Choosing operators to bound an observable: 5 electrons in 5 orbitals of the radical OC1=C[CH]1

The radical C₃H₃O (SMILES OC1=C[CH]1, with its heavy atoms numbered from the left). Bond lengths in Å: O–C2 1.32; C2–C3 1.33; C3–C4 1.49; C2–C4 1.44. We keep 5 electrons in 5 atom-centred combinations of ROHF/6-31G orbitals of the doublet, and freeze the other 24. They are 1 = sp(O→C2), 2 = sp(C2→O), 3 = p(C2), 4 = p(C3), 5 = sp(C4).

Let a_p and b_p remove an up and a down electron from orbital p, and E_pq = a_p†a_q + b_p†b_q. Then H = Σ h_pq E_pq + ½ Σ (pq|rs) (E_pq E_rs − δ_qr E_ps) is defined by these rounded integrals, with h_pq = h_qp and (pq|rs) = (qp|rs) = (rs|pq). Any others are set to zero. That can drop small repulsion integrals, apart from their mean field, which we add to h. With that and the rounding, this H is only a model of the active space. Energies are in millihartree.
h11 = −2304, h22 = −2137, h33 = −1951, h44 = −1507, h55 = −1508, h12 = −616, h13 = 3, h14 = −2, h15 = 15, h23 = −6, h24 = −6, h25 = −8, h34 = −118, h35 = 99, h45 = 105
(11|11) = 1079, (11|22) = 571, (11|33) = 430, (11|44) = 232, (11|55) = 207, (22|22) = 809, (22|33) = 623, (22|44) = 304, (22|55) = 274, (33|33) = 634, (33|44) = 330, (33|55) = 295, (44|44) = 585, (44|55) = 284, (55|55) = 596
(12|12) = 16, (13|13) = 3, (14|14) = 2, (23|23) = 67, (24|24) = 2, (25|25) = 2, (34|34) = 6, (35|35) = 3, (45|45) = 4
(11|13) = −2, (11|14) = −3, (11|24) = 2, (11|25) = −3, (11|34) = −26, (11|35) = 10, (11|45) = −9, (22|12) = 33, (22|15) = −3, (22|24) = 3, (22|34) = −18, (22|45) = −7, (33|12) = 8, (33|15) = −3, (33|23) = 3, (33|34) = −8, (33|35) = −6, (33|45) = −9, (44|12) = −3, (44|24) = −4, (44|25) = 2, (44|34) = −3, (44|35) = −5, (44|45) = −11, (55|23) = −3, (55|34) = 2, (55|45) = 3
(13|14) = −2, (14|23) = 2, (23|24) = −5, (23|25) = 2, (23|34) = 3, (23|35) = −3

E₀ is the lowest energy of this finite-basis H for 5 electrons with total spin 1/2. ⟨H⟩ is linear in the moments γ_pq = ⟨E_pq⟩ and Γ(pq|rs) = ⟨E_pq E_rs⟩ − δ_qr γ_ps, the spin-free one- and two-electron reduced density matrices (RDMs). As H is real, we can take the state to be real, with γ_pq = γ_qp and Γ(pq|rs) = Γ(rs|pq) = Γ(qp|sr). Minimizing ⟨H⟩ over all values of the moments that meet a chosen set of necessary conditions is a semidefinite program, and gives a lower bound (the variational 2-RDM method, or bootstrap).

Our operators are the excitations E_pq, the triplet excitations M_pq = √6 b_p†a_q, the singlet pairs S_pq = b_q a_p + b_p a_q, the triplet pairs T_pq = √6 a_q a_p, the hole pairs S† and T†, and c_p = √2 a_p and c†. The square roots only clear fractions. Averaging a state over all directions of its spin leaves γ and Γ unchanged, so we always do so, for trial states too. Then γ and Γ determine the averages of our operators' products. Normal ordering gives
⟨E_pq†E_rs⟩ = δ_pr γ_qs + Γ(qp|rs)
⟨M_pq†M_rs⟩ = 3δ_pr γ_qs − Γ(qp|rs) − 2Γ(qs|rp)
⟨S_pq†S_rs⟩ = Γ(pr|qs) + Γ(ps|qr)
⟨T_pq†T_rs⟩ = Γ(pr|qs) − Γ(ps|qr)
For holes, add 2δ_pq w_rs + 2δ_rs w_pq − δ_ps w_rq − δ_rq w_ps to each Γ(pq|rs), where w = δ − γ.

The N-representability conditions that we impose are:
- Sum rules, two for the number of electrons and one for the total spin: Σ γ_pp = 5, Σ_r Γ(pq|rr) = 4γ_pq and Σ Γ(pq|qp) = −4.
- Box bounds: 0 ≤ γ_pp ≤ 2, 0 ≤ Γ(pp|qq) ≤ 4, and any other γ is within ±1 and Γ within ±2.
- ⟨A†A⟩ ≥ 0 for each single operator A above.
- The square O†O has ⟨O†O⟩ ≥ 0 for every real combination O of the operators in a chosen basis, so that their moment matrix ⟨A†B⟩ is positive semidefinite. It has a block for each type of operator, and the constant 1 counts as type E. Complete blocks give the P (S, T), Q (S†, T†) and G (E, M) conditions.

This H is small enough to diagonalize, so we do that first. To make a trial state, we take the main kets of the exact lowest state, and optimize and round their amplitudes. This trial state, which we don't normalize, gives an upper bound. In its kets, pq creates the singlet pair a_p†b_q† + a_q†b_p†, pp creates a_p†b_p†, and a lone p creates a_p†.
ψ = 100|11 34 5⟩ + 90|12 34 5⟩ + 70|11 44 5⟩ + 65|12 44 5⟩ + 57|22 34 5⟩ + 56|11 33 5⟩ + 53|11 55 4⟩ + 50|12 55 4⟩ + 47|12 33 5⟩ + 44|22 44 5⟩ + 40|11 55 3⟩ + 35|12 55 3⟩ + 34|22 55 4⟩ + 28|22 33 5⟩ + 23|22 55 3⟩ + 16|11 45 3⟩ + 14|12 45 3⟩ + 13|11 33 4⟩ + 10|12 33 4⟩ + 9|22 45 3⟩ − 8|11 44 3⟩ − 6|12 44 3⟩ + 6|22 33 4⟩ + 4|14 23 5⟩ − 4|22 44 3⟩ + |11 34 2⟩ − |11 45 2⟩
Its energy is U ≈ −7216.635, and its correlation energy, counted from the determinant of its most occupied natural orbitals, is 38. The orbitals hold 1.23, 0.77, 0.82, 1.03 and 1.15 electrons. By the gap we mean U minus the lower bound, and by a gain or loss a rise or fall of the lower bound. We also solve with complete blocks beforehand, and use that bound and E₀ to judge our progress and decide when to stop.

We want to bound X = γ55 in the lowest state with this number and spin. It is the number of electrons in orbital 5, and is 1.148 in ψ. That lowest state has ⟨H⟩ ≤ U, so we add that to the conditions, and find the least and the greatest X that they allow. We start from 25 operators, and add 15 by a greedy search for the energy's bound. That gives this basis:
Complete blocks: S, T
Block S†: all but S14†, S15†, S24† and S25†
Block T†: T13†, T23†, T35†, T45†

We first find the interval that complete blocks allow, so that we can stop if ours gets nearly as narrow. At each step we look for single operators or groups of up to three that would rule out the solution at either end, and shortlist them by cheap estimates that use ψ. We try each candidate by solving for both ends again, and keep the one that narrows the interval most per operator. Those that we show or work through are picked afterwards: the winner, the best for each end and for the energy, and a sample that favours the better ones. We give each with the lowest eigenvalue that its block would have at each end's solution, and with what it would gain for the energy's own lower bound. The ends are rounded outwards, and their rises and falls follow from the rounded ends. Choices are made before rounding, and ties or very near ties are broken arbitrarily. Gains, losses and computed bounds follow from the rounded gaps, so a very small gain or loss shows as zero. Moments, matrix entries, weights and other diagnostics are each rounded from unrounded values, so they can disagree in the last digits, or show as zero when small. Numbers are computed in floating point unless they are called proved. Proved bounds are also rounded outwards, and the proof rounds U up. By the minimizer we mean the optimal moments, taken near their analytic centre if they aren't unique.

Step 1. Now 0.812 ≤ X ≤ 1.490, and the gap is 56.1. We try 17 candidates, and show 5.
The solution with the greatest X has Γ(12|15) = 0.21 (0.00 in ψ; coefficient 0 in ⟨H⟩) and γ55 = 1.49 (1.15 in ψ). For A = S11†, B = S25† and C = S12†,
⟨A†A⟩ = 4 − 4γ11 + 2Γ(11|11) = 0.34
⟨A†B⟩ = 2Γ(12|15) = 0.42, ⟨B†B⟩ = 2 − γ22 − γ55 + Γ(22|55) + Γ(25|52) = 0.22
⟨A†C⟩ = −2γ12 + 2Γ(11|12) = −0.67, ⟨B†C⟩ = −γ15 + Γ(12|25) + Γ(15|22) = 0.51, ⟨C†C⟩ = 2 − γ11 − γ22 + Γ(11|22) + Γ(12|21) = 1.33
So O = A − B + 0.6C has ⟨O†O⟩ = −1.2, against 0.53 in ψ.
add | eigenvalue at the least X | at the greatest | rise of the least X | fall of the greatest | gain for the energy
S15†, S25† | −1.1 | −1.4 | 0.033 | 0.020 | 6.5
S25† | −0.38 | −0.81 | 0.006 | 0.012 | 3.5
T15† | −0.41 | −0.47 | 0.019 | 0.005 | 2.6
T24† | −0.41 | −0.54 | 0.005 | 0.008 | 3.6
T34† | −1.3 | −0.93 | 0.086 | 0.027 | 9.3
We keep T34†, which puts a triplet pair into p(C2) and p(C3).

Step 2. Now 0.898 ≤ X ≤ 1.463, and the gap is 46.8. We try 16 candidates, and show 9.
The solution with the least X has Γ(11|15) = 0.23 (0.00 in ψ; coefficient 0 in ⟨H⟩) and Γ(11|25) = 0.31 (0.01 in ψ; coefficient −6 in ⟨H⟩). For A = S11†, B = S15† and C = S12†,
⟨A†A⟩ = 4 − 4γ11 + 2Γ(11|11) = 0.32
⟨A†B⟩ = −2γ15 + 2Γ(11|15) = 0.60, ⟨B†B⟩ = 2 − γ11 − γ55 + Γ(11|55) + Γ(15|51) = 0.51
⟨A†C⟩ = −2γ12 + 2Γ(11|12) = −0.64, ⟨B†C⟩ = −γ25 + Γ(11|25) + Γ(12|51) = 0.53, ⟨C†C⟩ = 2 − γ11 − γ22 + Γ(11|22) + Γ(12|21) = 1.31
So O = A − 0.8B + 0.6C has ⟨O†O⟩ = −1.1, against 0.21 in ψ.
add | at the least | at the greatest | rise | fall | energy
M12, M21 | −0.11 | −0.093 | 0.013 | 0.015 | 3.3
M21, M22 | −0.11 | −0.092 | 0.012 | 0.015 | 3.3
M33, M43, M53 | −0.25 | −0.17 | 0.015 | 0.027 | 7.5
M43, M44 | 0.093 | −0.17 | 0.000 | 0.011 | 3.9
S15† | −0.84 | −0.92 | 0.011 | 0.011 | 2.4
S24† | −0.50 | −0.064 | 0.010 | 0.006 | 1.1
S25† | −0.63 | −0.73 | 0.009 | 0.009 | 1.9
T12† | −0.11 | −0.027 | 0.001 | 0.001 | 0.0
T24† | −0.84 | −0.050 | 0.012 | 0.002 | 0.9
We keep S15†, which puts a singlet pair into sp(O→C2) and sp(C4).

Step 3. Now 0.909 ≤ X ≤ 1.452, and the gap is 44.4. We try 16 candidates, and show 9.
The solution with the greatest X has Γ(11|22) = 0.65 (0.54 in ψ), γ11 = 1.207 (1.227 in ψ), Γ(12|21) = 0.65 (0.54 in ψ; coefficient 16 in ⟨H⟩), Γ(11|11) = 0.591 and Γ(11|12) = 0.618. For O = M11 + M21,
⟨O†O⟩ = [3γ11 − 3Γ(11|11)] + [3γ11 − 2Γ(11|22) − Γ(12|21)] − 6Γ(11|12) = 1.848 + 1.671 − 3.708 = −0.189, against 0.030 in ψ.
add | at the least | at the greatest | rise | fall | energy
M11, M12 | −0.11 | −0.088 | 0.012 | 0.016 | 3.7
M11, M21 | −0.11 | −0.090 | 0.013 | 0.017 | 3.9
M12, M21 | −0.11 | −0.089 | 0.012 | 0.016 | 3.8
M43, M44 | 0.074 | −0.18 | 0.000 | 0.014 | 4.9
M43, M44, M53 | 0.0001 | −0.22 | 0.000 | 0.021 | 5.8
S24† | −0.53 | −0.13 | 0.008 | 0.005 | 1.1
T12† | −0.12 | −0.045 | 0.001 | 0.000 | 0.1
T24† | −0.21 | −0.026 | 0.005 | 0.002 | 0.7
T25† | −0.19 | −0.038 | 0.002 | 0.001 | 0.5
We keep M11 and M21.

Step 4. Now 0.922 ≤ X ≤ 1.435, and the gap is 40.5. We try 25 candidates, and show 9.
The solution with the least X has Γ(14|52) = −0.21 (0.09 in ψ; coefficient 0 in ⟨H⟩) and Γ(11|55) = 0.97 (1.40 in ψ). For A = S15†, B = S23† and C = S24†,
⟨A†A⟩ = 2 − γ11 − γ55 + Γ(11|55) + Γ(15|51) = 0.12
⟨A†B⟩ = Γ(12|53) + Γ(13|52) = −0.16, ⟨B†B⟩ = 2 − γ22 − γ33 + Γ(22|33) + Γ(23|32) = 0.51
⟨A†C⟩ = Γ(12|54) + Γ(14|52) = −0.24, ⟨B†C⟩ = −γ34 + Γ(22|34) + Γ(23|42) = −0.50, ⟨C†C⟩ = 2 − γ22 − γ44 + Γ(22|44) + Γ(24|42) = 0.59
So O = A + 0.8B + 0.8C has ⟨O†O⟩ = −0.46, against 0.10 in ψ.
add | at the least | at the greatest | rise | fall | energy
E15, E24, E25 | −0.68 | −0.21 | 0.001 | 0.000 | 0.4
M15 | −0.040 | −0.024 | 0.001 | 0.001 | 0.4
M34 | −0.15 | −0.0066 | 0.001 | 0.000 | 0.1
M43, M44 | −0.19 | −0.17 | 0.000 | 0.015 | 4.6
M53 | −0.019 | −0.0085 | 0.002 | 0.001 | 0.3
S14† | −0.54 | −0.089 | 0.006 | 0.002 | 1.1
S24† | −0.60 | −0.20 | 0.007 | 0.004 | 1.2
T14†, T24† | −0.71 | −0.46 | 0.007 | 0.004 | 1.6
T24† | −0.34 | −0.11 | 0.006 | 0.003 | 0.9
We keep S24†, which puts a singlet pair into sp(C2→O) and p(C3).

Step 5. Now 0.929 ≤ X ≤ 1.431, and the gap is 39.3. We try 21 candidates, and show 9.
The solution with the least X has γ44 = 1.15 (1.03 in ψ) and γ33 = 0.92 (0.82 in ψ). For A = T23†, B = T24† and C = T15†,
⟨A†A⟩ = 6 − 3γ22 − 3γ33 + Γ(22|33) − Γ(23|32) = 1.74
⟨A†B⟩ = −3γ34 + Γ(22|34) − Γ(23|42) = −1.66, ⟨B†B⟩ = 6 − 3γ22 − 3γ44 + Γ(22|44) − Γ(24|42) = 1.45
⟨A†C⟩ = Γ(12|53) − Γ(13|52) = −0.71, ⟨B†C⟩ = Γ(12|54) − Γ(14|52) = −0.02, ⟨C†C⟩ = 6 − 3γ11 − 3γ55 + Γ(11|55) − Γ(15|51) = 1.17
So O = A + B + 0.5C has ⟨O†O⟩ = −0.57, against 0.34 in ψ.
add | at the least | at the greatest | rise | fall | energy
M33, M34 | −0.18 | −0.14 | 0.003 | 0.008 | 4.4
M34 | −0.088 | −0.0060 | 0.003 | 0.001 | 0.7
M53 | −0.019 | −0.016 | 0.002 | 0.002 | 0.5
M55 | −0.059 | −0.015 | 0.001 | 0.000 | 0.7
T12† | −0.11 | −0.058 | 0.001 | 0.000 | 0.2
T15† | −0.065 | −0.072 | 0.003 | 0.003 | 0.7
T15†, T24† | −0.36 | −0.34 | 0.009 | 0.009 | 2.8
T24†, T25† | −0.43 | −0.29 | 0.007 | 0.007 | 2.4
T25† | −0.036 | −0.063 | 0.002 | 0.003 | 0.6
We keep T15† and T24†.

Step 6. Now 0.938 ≤ X ≤ 1.422, and the gap is 36.5. We try 22 candidates, and show 10.
The solution with the greatest X has Γ(15|52) = −0.85 (−0.55 in ψ; coefficient 0 in ⟨H⟩), Γ(25|52) = −0.79 (−0.44 in ψ; coefficient 2 in ⟨H⟩), γ44 = 0.88, γ45 = −0.27, γ55 = 1.42, Γ(15|42) = −0.03, Γ(15|51) = −0.85, Γ(24|42) = −0.33 and Γ(24|52) = 0.06. For O = E15 + E25 + 0.3 E24,
⟨O†O⟩ = [γ55 + Γ(15|51)] + [γ55 + Γ(25|52)] + 0.09[γ44 + Γ(24|42)] + 2Γ(15|52) + 0.6Γ(15|42) + 0.6[γ45 + Γ(24|52)] = 0.57 + 0.63 + 0.05 − 1.70 − 0.02 − 0.13 = −0.60, against 0.088 in ψ.
add | at the least | at the greatest | rise | fall | energy
E15, E24, E25 | −0.31 | −0.29 | 0.001 | 0.003 | 0.7
M15 | −0.022 | −0.021 | 0.001 | 0.001 | 0.3
M33 | −0.0029 | −0.0021 | 0.001 | 0.001 | 0.2
M33, M34 | −0.10 | −0.14 | 0.001 | 0.007 | 3.5
M35 | −0.0083 | −0.0062 | 0.001 | 0.000 | 0.0
M35, M45 | −0.36 | −0.053 | 0.002 | 0.001 | 0.0
M43 | −0.069 | −0.0016 | 0.001 | 0.000 | 0.0
S14† | −0.19 | −0.062 | 0.003 | 0.002 | 0.5
S25† | −0.34 | −0.43 | 0.002 | 0.005 | 1.0
T14† | −0.25 | −0.25 | 0.001 | 0.003 | 0.8
We keep S25†, which puts a singlet pair into sp(C2→O) and sp(C4).

Step 7. Now 0.940 ≤ X ≤ 1.417, and the gap is 35.5. We try 25 candidates, and show 8.
The solution with the least X has Γ(14|41) = −0.86 (−0.65 in ψ; coefficient 2 in ⟨H⟩) and γ44 = 1.15 (1.03 in ψ). For A = S14† and B = S24†,
⟨A†A⟩ = 2 − γ11 − γ44 + Γ(11|44) + Γ(14|41) = 0.11
⟨A†B⟩ = −γ12 + Γ(12|44) + Γ(14|42) = −0.48, ⟨B†B⟩ = 2 − γ22 − γ44 + Γ(22|44) + Γ(24|42) = 0.54
So O = A + 0.6B has ⟨O†O⟩ = −0.27, against 0.020 in ψ.
add | at the least | at the greatest | rise | fall | energy
E14, E15, E24 | −0.27 | −0.094 | 0.010 | 0.007 | 1.5
M23 | −0.0013 | −0.00073 | 0.000 | 0.000 | 0.1
M33, M34, M35 | −0.25 | −0.19 | 0.012 | 0.023 | 6.9
M44 | −0.064 | −0.025 | 0.007 | 0.004 | 1.7
M45 | −0.12 | −0.0020 | 0.001 | 0.000 | 0.0
S14† | −0.36 | −0.17 | 0.020 | 0.014 | 5.1
T14† | −0.058 | −0.061 | 0.000 | 0.008 | 1.8
T25† | −0.043 | −0.065 | 0.000 | 0.001 | 0.3
We keep S14†, which puts a singlet pair into sp(O→C2) and p(C3).

Step 8. Now 0.960 ≤ X ≤ 1.403, and the gap is 30.4. We try 24 candidates, and show 5.
The solution with the least X has Γ(11|22) = 0.61 (0.54 in ψ) and Γ(12|21) = 0.61 (0.54 in ψ; coefficient 16 in ⟨H⟩). For A = M11, B = M21 and C = M55,
⟨A†A⟩ = 3γ11 − 3Γ(11|11) = 1.82916
⟨A†B⟩ = −3Γ(11|12) = −1.82998, ⟨B†B⟩ = 3γ11 − 2Γ(11|22) − Γ(12|21) = 1.83080
⟨A†C⟩ = −Γ(11|55) − 2Γ(15|51) = −0.011, ⟨B†C⟩ = −Γ(12|55) − 2Γ(15|52) = −0.014, ⟨C†C⟩ = 3γ55 − 3Γ(55|55) = 2.62
So O = A + B + 0.01C has ⟨O†O⟩ = −0.00024, against 0.031 in ψ.
add | at the least | at the greatest | rise | fall | energy
E41, E51, E52 | −0.066 | −0.058 | 0.002 | 0.004 | 0.7
M33, M43, M53 | −0.13 | −0.11 | 0.009 | 0.022 | 5.2
M44 | −0.0032 | −0.0012 | 0.000 | 0.000 | 0.0
M55 | −0.00011 | −0.000057 | 0.000 | 0.000 | 0.0
T25† | −0.028 | −0.045 | 0.000 | 0.004 | 0.3
We keep M33, M43 and M53.

Step 9. Now 0.969 ≤ X ≤ 1.381, and the gap is 25.18. We try 23 candidates, and show 7.
The solution with the greatest X has Γ(34|44) = 0.31 (0.44 in ψ; coefficient −6 in ⟨H⟩) and γ33 = 0.70 (0.82 in ψ). For A = M43, B = M44 and C = M45,
⟨A†A⟩ = 3γ33 − 2Γ(33|44) − Γ(34|43) = 0.74
⟨A†B⟩ = 3γ34 − 3Γ(34|44) = 1.279, ⟨B†B⟩ = 3γ44 − 3Γ(44|44) = 2.10
⟨A†C⟩ = 3γ35 − Γ(34|45) − 2Γ(35|44) = −0.52, ⟨B†C⟩ = 3γ45 − 3Γ(44|45) = −0.23, ⟨C†C⟩ = 3γ55 − 2Γ(44|55) − Γ(45|54) = 2.55
So O = A − 0.6B + 0.1C has ⟨O†O⟩ = −0.090, against 0.025 in ψ.
add | at the least | at the greatest | rise | fall | energy
E51, E52, E54 | −0.052 | −0.039 | 0.002 | 0.002 | 0.27
M34 | −0.0019 | −0.0048 | 0.000 | 0.001 | 0.03
M34, M54 | −0.039 | −0.051 | 0.005 | 0.006 | 0.48
M44, M45 | −0.032 | −0.083 | 0.004 | 0.012 | 1.35
M51 | −0.00068 | −0.0010 | 0.000 | 0.000 | 0.02
M54 | −0.026 | −0.0019 | 0.003 | 0.000 | 0.04
M55 | −0.033 | −0.012 | 0.004 | 0.003 | 1.08
We keep M44 and M45.

Step 10. Now 0.973 ≤ X ≤ 1.369, and the gap is 23.83. We try 21 candidates, and show 8.
The solution with the greatest X has γ44 = 0.924 (1.03 in ψ), Γ(14|41) = −0.520, Γ(14|42) = −0.471 and Γ(24|42) = −0.429. For O = E14 + 0.9 E24,
⟨O†O⟩ = [γ44 + Γ(14|41)] + 0.81[γ44 + Γ(24|42)] + 1.8Γ(14|42) = 0.404 + 0.401 − 0.848 = −0.043, against 0.023 in ψ.
add | at the least | at the greatest | rise | fall | energy
M54 | −0.024 | −0.015 | 0.002 | 0.002 | 0.40
E11, E12, E33 | −0.049 | −0.054 | 0.005 | 0.009 | 1.65
E14, E24 | −0.027 | −0.024 | 0.000 | 0.000 | 0.06
E51, E52, E54 | −0.049 | −0.035 | 0.000 | 0.001 | 0.25
M12 | −0.015 | −0.020 | 0.000 | 0.001 | 0.05
M22 | −0.0053 | −0.011 | 0.000 | 0.001 | 0.04
M55 | −0.027 | −0.010 | 0.003 | 0.001 | 0.55
T14† | −0.030 | −0.024 | 0.001 | 0.003 | 0.58
We keep M54, which moves an electron from p(C3) to sp(C4) and flips its spin.

Step 11. Now 0.975 ≤ X ≤ 1.367, and the gap is 23.43. We try 22 candidates, and show 6.
The solution with the least X has γ33 = 0.89 (0.82 in ψ) and γ13 = −0.018 (−0.001 in ψ; coefficient 6 in ⟨H⟩). For A = T12†, B = T13† and C = T23†,
⟨A†A⟩ = 6 − 3γ11 − 3γ22 + Γ(11|22) − Γ(12|21) = 0
⟨A†B⟩ = −3γ23 + Γ(11|23) − Γ(12|31) = −0.05, ⟨B†B⟩ = 6 − 3γ11 − 3γ33 + Γ(11|33) − Γ(13|31) = 1.51
⟨A†C⟩ = 3γ13 + Γ(12|23) − Γ(13|22) = −0.09, ⟨B†C⟩ = −3γ12 + Γ(12|33) − Γ(13|32) = −1.63, ⟨C†C⟩ = 6 − 3γ22 − 3γ33 + Γ(22|33) − Γ(23|32) = 1.77
So O = A + 0.7B + 0.7C has ⟨O†O⟩ = −0.19, against 0.066 in ψ.
add | at the least | at the greatest | rise | fall | energy
E11, E12, E33 | −0.052 | −0.052 | 0.006 | 0.010 | 1.72
M13, M14, M24 | −0.024 | −0.019 | 0.001 | 0.001 | 0.13
M51 | −0.0043 | −0.0014 | 0.001 | 0.001 | 0.01
M55 | −0.022 | −0.0032 | 0.002 | 0.001 | 0.27
T12† | −0.10 | −0.046 | 0.002 | 0.001 | 0.23
T14† | −0.071 | −0.016 | 0.002 | 0.003 | 0.60
We keep E11, E12 and E33.

Step 12. Now 0.981 ≤ X ≤ 1.357, and the gap is 21.71. We try 25 candidates, and show 9.
The solution with the least X has Γ(11|44) = 1.42 (1.25 in ψ) and Γ(11|33) = 1.16 (1.03 in ψ). For A = E11, B = E44, C = E33 and D = E21,
⟨A†A⟩ = γ11 + Γ(11|11) = 1.842
⟨A†B⟩ = Γ(11|44) = 1.422, ⟨B†B⟩ = γ44 + Γ(44|44) = 1.548
⟨A†C⟩ = Γ(11|33) = 1.163, ⟨B†C⟩ = Γ(33|44) = 0.773, ⟨C†C⟩ = γ33 + Γ(33|33) = 1.108
⟨A†D⟩ = Γ(11|12) = 0.609, ⟨B†D⟩ = Γ(12|44) = 1.081, ⟨C†D⟩ = Γ(12|33) = 0.803, ⟨D†D⟩ = γ11 + Γ(12|21) = 1.82
So O = A − 0.9B − 0.8C + 0.5D has ⟨O†O⟩ = −0.054, against 0.16 in ψ.
add | at the least | at the greatest | rise | fall | energy
1 | −0.0027 | −0.0045 | 0.001 | 0.002 | 0.33
E21, E22 | −0.038 | −0.037 | 0.017 | 0.027 | 4.44
E21, E44 | −0.050 | −0.0053 | 0.001 | 0.000 | 0.14
E44 | −0.020 | −0.0030 | 0.001 | 0.000 | 0.11
M12 | −0.011 | −0.053 | 0.000 | 0.005 | 0.35
M22 | −0.018 | −0.030 | 0.001 | 0.005 | 0.39
M35 | −0.0085 | −0.0039 | 0.001 | 0.000 | 0.11
M55 | −0.037 | −0.0052 | 0.002 | 0.000 | 0.29
T12† | −0.11 | −0.050 | 0.001 | 0.001 | 0.26
We keep E21 and E22.

Step 13. Now 0.998 ≤ X ≤ 1.330, and the gap is 17.27. We try 26 candidates, and show 9.
The solution with the greatest X has Γ(11|11) = 0.622 (0.69 in ψ), Γ(22|33) = 0.490 (0.62 in ψ), Γ(11|33) = 0.899 (1.03 in ψ), γ11 = 1.2123, γ22 = 0.7883, γ33 = 0.727, Γ(11|22) = 0.583, Γ(22|22) = 0.198 and Γ(33|33) = 0.15. For O = E11 + E22 + 0.2 E33 − 2.1,
⟨O†O⟩ = [γ11 + Γ(11|11)] + [γ22 + Γ(22|22)] + 0.04[γ33 + Γ(33|33)] + 4.41 + 2Γ(11|22) + 0.4Γ(11|33) − 4.2γ11 + 0.4Γ(22|33) − 4.2γ22 − 0.84γ33 = 7.266 (diagonal) − 7.292 (cross terms) = −0.026, against 0.018 in ψ.
add | at the least | at the greatest | rise | fall | energy
1 | −0.0077 | −0.0067 | 0.010 | 0.012 | 2.22
E23 | −0.0022 | −0.00068 | 0.000 | 0.000 | 0.10
E34 | −0.0016 | −0.0020 | 0.000 | 0.001 | 0.18
E45 | −0.035 | −0.0017 | 0.000 | 0.000 | 0.01
M12, M22, M34 | −0.063 | −0.10 | 0.002 | 0.010 | 0.96
M22 | −0.021 | −0.031 | 0.001 | 0.005 | 0.37
M34 | −0.010 | −0.022 | 0.000 | 0.002 | 0.22
M35 | −0.013 | −0.0040 | 0.001 | 0.000 | 0.12
T25† | −0.13 | −0.12 | 0.001 | 0.008 | 0.41
We keep the constant.

Step 14. Now 1.008 ≤ X ≤ 1.318, and the gap is 15.05. We try 25 candidates, and show 8.
The solution with the greatest X has γ44 = 0.95 (1.03 in ψ) and Γ(35|44) = −0.37 (−0.29 in ψ; coefficient −10 in ⟨H⟩). For A = M34, B = M54 and C = M44,
⟨A†A⟩ = 3γ44 − 2Γ(33|44) − Γ(34|43) = 1.456
⟨A†B⟩ = −Γ(34|45) − 2Γ(35|44) = 0.819, ⟨B†B⟩ = 3γ44 − 2Γ(44|55) − Γ(45|54) = 1.278
⟨A†C⟩ = −3Γ(34|44) = −1.027, ⟨B†C⟩ = −3Γ(44|45) = 0.490, ⟨C†C⟩ = 3γ44 − 3Γ(44|44) = 2.071
So O = A − 0.9B + 0.7C has ⟨O†O⟩ = −0.023, against 0.20 in ψ.
add | at the least | at the greatest | rise | fall | energy
E14, E24, E44 | −0.094 | −0.075 | 0.004 | 0.004 | 0.79
E24 | −0.0061 | −0.0038 | 0.002 | 0.001 | 0.24
E34 | −0.0038 | −0.0056 | 0.007 | 0.012 | 1.76
E53, E55 | −0.068 | −0.050 | 0.002 | 0.015 | 1.75
M34 | −0.0091 | −0.023 | 0.001 | 0.003 | 0.28
M55 | −0.022 | −0.0049 | 0.003 | 0.001 | 0.27
T12† | −0.13 | −0.10 | 0.003 | 0.004 | 0.52
T14† | −0.039 | −0.066 | 0.001 | 0.002 | 0.22
We keep E34, which moves an electron from p(C3) to p(C2).

Step 15. Now 1.015 ≤ X ≤ 1.306, and the gap is 13.29. We try 24 candidates, and show 10.
The solution with the least X has γ24 = 0.06 (0.00 in ψ; coefficient −12 in ⟨H⟩) and Γ(12|44) = 1.08 (0.99 in ψ; coefficient −6 in ⟨H⟩). For A = M12, B = M14, C = M24 and D = M11,
⟨A†A⟩ = 3γ22 − 2Γ(11|22) − Γ(12|21) = 0.61
⟨A†B⟩ = 3γ24 − 2Γ(11|24) − Γ(12|41) = 0.147, ⟨B†B⟩ = 3γ44 − 2Γ(11|44) − Γ(14|41) = 1.34
⟨A†C⟩ = −3Γ(12|42) = −0.113, ⟨B†C⟩ = −2Γ(12|44) − Γ(14|42) = −1.62, ⟨C†C⟩ = 3γ44 − 2Γ(22|44) − Γ(24|42) = 1.98
⟨A†D⟩ = 3γ12 − 3Γ(11|12) = 1.02, ⟨B†D⟩ = 3γ14 − 3Γ(11|14) = −0.02, ⟨C†D⟩ = −Γ(11|24) − 2Γ(12|41) = −0.07, ⟨D†D⟩ = 3γ11 − 3Γ(11|11) = 1.71
So O = A − 0.9B − 0.7C − 0.6D has ⟨O†O⟩ = −0.17, against 0.030 in ψ.
add | at the least | at the greatest | rise | fall | energy
E24 | −0.0085 | −0.0062 | 0.001 | 0.003 | 0.39
E35 | −0.0010 | −0.0038 | 0.001 | 0.002 | 0.18
E41, E42 | −0.033 | −0.027 | 0.002 | 0.004 | 0.60
E43 | −0.0030 | −0.0027 | 0.007 | 0.005 | 1.18
M12 | −0.032 | −0.040 | 0.002 | 0.007 | 0.81
M12, M14, M24 | −0.079 | −0.065 | 0.004 | 0.009 | 1.19
M22 | −0.037 | −0.042 | 0.005 | 0.011 | 1.33
M34 | −0.021 | −0.023 | 0.001 | 0.002 | 0.31
M35 | −0.0085 | −0.0020 | 0.001 | 0.001 | 0.18
M41, M42 | −0.067 | −0.048 | 0.003 | 0.004 | 0.65
We keep M22, which flips the spin in sp(C2→O).

We have added 23 operators. We stop here to keep the program small. A greedy search for the energy's bound, in which we allow larger groups, would have added the constant, E11, E12, E14, E15, E21, E22, E24, E25, E33, E34, E43, E44, E53, E54, M43, M44, M45, S14†, S15†, S24†, T12† and T34† instead.
basis | least X | greatest X | energy's gap
chosen for X | 1.020 | 1.295 | 11.96
chosen for the energy | 1.033 | 1.287 | 10.14
complete | 1.074 | 1.229 | 3.86

For a proof, we bound H + fX from below with our basis, where 1/|f| is about the multiplier of the energy condition at each end. The certificates, rounded to rational numbers and verified in exact arithmetic, prove that in every state with this number and spin:
⟨H⟩ + 210X ≥ −7002.38, so ⟨H⟩ ≤ −7216.63 gives X ≥ 1.020.
⟨H⟩ − 140X ≥ −7397.83, so ⟨H⟩ ≤ −7216.63 gives X ≤ 1.295.
So we have proved 1.020 ≤ X ≤ 1.295 in the lowest state of this H with this number and spin. The exact state from our earlier diagonalization has X ≈ 1.146.